Onsager's lower bound for Ts²³⁺

The tennessine ion Ts²³⁺ has 94 electrons and a fixed nucleus, with H = Σᵢ(−½∇ᵢ² − 117/rᵢ) + W (continuum, nonrelativistic, atomic units), where W sums 1/rᵢⱼ over 4371 pairs. Bound its lowest energy E by replacing W with a one-electron potential.

Bounds are rounded outwards (lower ones down, upper ones up). Gaps and percentages come from the printed numbers.

The Hartree–Fock determinant [Xe] 4f¹⁴ 5d¹⁰ 5f¹⁴ 6s² ¹S gives E ≤ −45223. Its repulsion, 14931, is a spherical Hartree energy of 15551 less X = 620 for exchange and self-interaction. Dropping W leaves hydrogenic shells with 2, 8, 18, 32 and 34 electrons, so E ≥ −117²(2/2 + 8/8 + 18/18 + 32/32 + 34/50) ≥ −64065.

Smear each electron into a unit cloud ∝ exp(−|x − xᵢ|²/s²). By Newton's theorem two clouds repel by at most 1/rᵢⱼ, and the 94 clouds minus any screening charge σ have positive Coulomb energy, a square that we drop. If σ is a sum of Gaussians with charges q and radii a,

W ≥ Σᵢu(rᵢ) − D,  u(r) = Σq erf(r/√(a² + s²))/r − 1/(√(2π)s),  D = ΣΣqq′/√(π(a² + a′²)).

The electrons are now independent, so E is at least the sum of the 94 lowest levels of −½∇² − 117/r + u, less D. One Gaussian, with q = 76.1, a = 0.17 and s = 0.043, makes u = 76.1 erf(r/√0.030749)/r − 1/(0.043√(2π)) and D = 76.1²/(0.17√(2π)) ≤ 13590.35. Sturm counts bound the levels from below, per electron: 1s² −6365.26, 2s² −1246.38, 2p⁶ −1242.01, 3s² −350.28, 3p⁶ −342.41, 3d¹⁰ −325.66, 4s² −124.05, 4p⁶ −117.38, 4d¹⁰ −102.91, 4f¹⁴ −77.49, 5s² −68.79, 5p⁶ −65.80, 5d¹⁰ −59.78, 5f¹⁴ −50.66, 6s² −46.13, so E ≥ −33684.98 − 13590.35 ≥ −47276.

Mean radii run from 0.013 to 0.94, so let each electron take, at each r, the allowed s that makes u largest. Each row refits the parameters (the first four rows start from the later ones), and its gap is measured from −45223.

Gaussians in σ | total charge | allowed widths | E ≥ | gap | gap/X | seconds
1 | 76.1 | 0.043 | −47276 | 2053 | 3.31 | 0.7
4 | 93.6 | 0.034 | −46473 | 1250 | 2.02 | 0.5
4 | 93.9 | 0.02, 0.069 | −46048 | 825 | 1.33 | 0.4
4 | 93.6 | 0.016, 0.039, 0.1 | −45936 | 713 | 1.15 | 0.7
1 | 74.4 | all | −46922 | 1699 | 2.74 | 0.3
2 | 88.8 | all | −45968 | 745 | 1.20 | 0.4
3 | 93.1 | all | −45842 | 619 | 0.998 | 0.9
4 | 93.5 | all | −45827 | 604 | 0.974 | 1
5 | 93.5 | all | −45826 | 603 | 0.973 | 1

Of the first row's gap, more Gaussians alone remove 39%, free widths alone 17%, and both 71%.

With the single width 0.034, (q, a) = (4.5, 0.039), (13.3, 0.072), (32.4, 0.17), (43.4, 0.46) gives D ≤ 14797.74 and, per electron, the lower bounds 1s² −6257.78, 2s² −1176.87, 2p⁶ −1162.56, 3s² −337.96, 3p⁶ −325.79, 3d¹⁰ −298.41, 4s² −116.52, 4p⁶ −109.83, 4d¹⁰ −95.86, 4f¹⁴ −75.01, 5s² −50.17, 5p⁶ −47.08, 5d¹⁰ −41.02, 5f¹⁴ −32.90, 6s² −30.67, so E ≥ −31675.14 − 14797.74 ≥ −46473.

The last row's (q, a) = (1.6, 0.012), (4.8, 0.032), (13.8, 0.076), (31.6, 0.18), (41.7, 0.46) gives D ≤ 15404.11 (the unrounded sum of self-energies near 85.1, 287, 1000, 2213, 1508 and cross terms near 254, 324, 316, 164, 906, 936, 490, 2518, 1393, 3010). At a few radii, with one term for each Gaussian and the smeared electron's self-energy last, adding the terms as rounded:

r | best s | u(r) | screened charge 117 − ru
0.01 | 0.0092 | 104 + 158 + 202 + 198 + 102 − 43 = 721 | 109.8
0.03 | 0.015 | 52 + 123 + 191 + 196 + 102 − 27 = 637 | 97.9
0.1 | 0.032 | 16.0 + 47.9 + 126.1 + 177.2 + 100.5 − 12.5 = 455.2 | 71.5
0.3 | 0.080 | 5.3 + 16.0 + 46.0 + 102.0 + 88.5 − 5.0 = 252.8 | 41.2
1 | 0.32 | 1.60 + 4.80 + 13.80 + 31.60 + 41.22 − 1.25 = 91.77 | 25.2

Its lowest levels, beside those of the bare nucleus:

subshell | electrons | −117²/2n² | level ≥ | running sum
1s | 2 | −6845 | −6137.06 | −12274.12
2s | 2 | −1711 | −1140.36 | −14554.84
2p | 6 | −1711 | −1114.55 | −21242.14
3s | 2 | −761 | −328.50 | −21899.14
3p | 6 | −761 | −314.70 | −23787.34
3d | 10 | −761 | −288.26 | −26669.94
4s | 2 | −428 | −109.55 | −26889.04
4p | 6 | −428 | −102.55 | −27504.34
4d | 10 | −428 | −89.18 | −28396.14
4f | 14 | −428 | −70.29 | −29380.20
5s | 2 | −274 | −42.21 | −29464.62
5p | 6 | −274 | −38.99 | −29698.56
5d | 10 | −274 | −33.00 | −30028.56
5f | 14 | −274 | −25.04 | −30379.12
6s | 2 | −190 | −21.07 | −30421.26

So E ≥ −30421.26 − 15404.11 ≥ −45826, and the gap of 603 is 1.3% of the upper bound's size and 4.0% of the repulsion. Deleting each Gaussian in turn, without refitting, costs 79, 350, 1392, 2995 and 1718.

Evaluating each step in the determinant splits the gap (uncertified):

source | first row | last row
smearing | 803 | 261
square: clouds about their mean | 481 | 336
square: that mean minus σ | 679 | 2
the rest: orbital relaxation, mesh and rounding | 90 | 4

The hole energy, u minus the potential of σ, stands in for exchange. Per electron:

orbital | ⟨r⟩ | s there | exchange | hole energy | ratio
1s | 0.013 | 0.010 | −41.5 | −63.7 | 1.5
2s | 0.054 | 0.022 | −17.7 | −30.7 | 1.7
2p | 0.045 | 0.019 | −17.7 | −34.0 | 1.9
3s | 0.13 | 0.040 | −9.50 | −17.0 | 1.8
3p | 0.12 | 0.037 | −9.37 | −18.0 | 1.9
3d | 0.11 | 0.035 | −9.28 | −19.1 | 2.1
4s | 0.27 | 0.072 | −5.25 | −9.67 | 1.8
4p | 0.26 | 0.070 | −5.09 | −9.90 | 1.9
4d | 0.25 | 0.067 | −4.86 | −10.1 | 2.1
4f | 0.23 | 0.062 | −4.54 | −10.3 | 2.3
5s | 0.51 | 0.14 | −2.84 | −5.23 | 1.8
5p | 0.52 | 0.14 | −2.68 | −5.18 | 1.9
5d | 0.54 | 0.14 | −2.39 | −4.99 | 2.1
5f | 0.58 | 0.16 | −1.90 | −4.58 | 2.4
6s | 0.94 | 0.30 | −0.841 | −2.47 | 2.9

Summed over the determinant's electrons, hole energies overshoot exchange by 44, 124, 165, 171, 83 and 3.3 in shells n = 1, 2, 3, 4, 5 and 6. The gap is 30 times the 6s orbital's binding energy, 19.8, far too coarse for ionization energies.